Delsarte–Yudin bounds for 11 pure states on ℂP³ with the flat-topped repulsion exp(−(r/0.8)³)

N = 11 pure states of a system with 4 levels act as classical particles. Unit vectors x and y have the distance r = √(1 − |⟨x,y⟩|²). The energy E sums exp(−(r/0.8)³) over all 55 pairs, and E₀ is its minimum. Particles may coincide.

Bounds, including those on the energy's second difference in N, are rounded outwards (lower ones down, upper ones up). Gaps and the slack on the trial come from the printed bounds.

Write exp(−(r/0.8)³) as f(t), with t = |⟨x,y⟩|². The zonal polynomials of ℂP³ are P₁ = (4t − 1)/3, P₂ = (15t² − 10t + 1)/6, P₃ = (56t³ − 63t² + 18t − 1)/10, P₄ = (210t⁴ − 336t³ + 168t² − 28t + 1)/15, P₅ = (792t⁵ − 1650t⁴ + 1200t³ − 360t² + 40t − 1)/21, … By the addition theorem, each structure factor S_k = 1 + (2/11) Σ_pairs P_k(t) is a sum of squares. For h = Σ c_k P_k,
E = 60.5 c₀ − 5.5 h(1) + Σ_pairs (f − h) + 5.5 Σ_(k≥1) c_k S_k,
so E₀ ≥ 60.5 c₀ − 5.5 h(1) if h ≤ f and c₁, c₂, … ≥ 0. Numerically f = 0.305 + 0.608 P₁ + 0.225 P₂ − 0.0548 P₃ − 0.0560 P₄ − 0.0168 P₅ − 0.00396 P₆ + … The negative P₃ term rules out h = f.

Linear programs find h, and interval arithmetic proves h ≤ f. The dual optimum (uncertified) gives a particle w partners at each contact point t, and its first negative S_k shows the least degree worth trying next.
degree | t (w) with w ≥ 0.01 | f(t) | lower bound | next S_k ≤ −0.002 (k ≤ 14) | seconds
1 | 0.175 (10) | 0.231 | 12.72758 | – | 0.04

The best of 300 descents has, numerically, 5 kinds of site (3 + 3 + 3 + 1 + 1), with t from 0.149 to 0.199. Its S_k start 0.00024, 0.52, 1.5, 0.76, 1.0, 1.1. Its verified energy gives 12.72758 ≤ E₀ ≤ 12.73517. Random positions average 16.758, so the correlation energy (the amount that the upper bound saves) is 4.023. Relative to the correlation energy, the gap is 0.19% at degree 1.

A short certificate is exactly
h = 0.2776 + 0.462 P₁,
with h ≤ f proved on 8 subintervals. It has h(1) = 0.7396 against f(1) = 1, so E₀ ≥ 12.72700. Its slack on the trial is 0.00817. From unrounded values, S₁ supplies 7.4% of that. The table shares out the rest, assigning the trial's pairs to the nearest local minimum of f − h.
t | P₁ | f | h | pairs | share of slack
0.175 | −0.1 | 0.2314 | 0.2314 | 55 | 92.6%
1 | 1 | 1.0000 | 0.7396 | 0 | 0%

The same h gives E₀ ≥ 0.1388N² − 0.3698N for every N.
N | lower | upper
9 | 7.9146 | 7.9387
10 | 10.18200 | 10.18510
11 | 12.72700 | 12.73517
12 | 15.5496 | 15.5605
13 | 18.64980 | 18.65817
With the best bounds for 11, this puts E₀(12) − 2E₀(11) + E₀(10) between 0.261 and 0.291.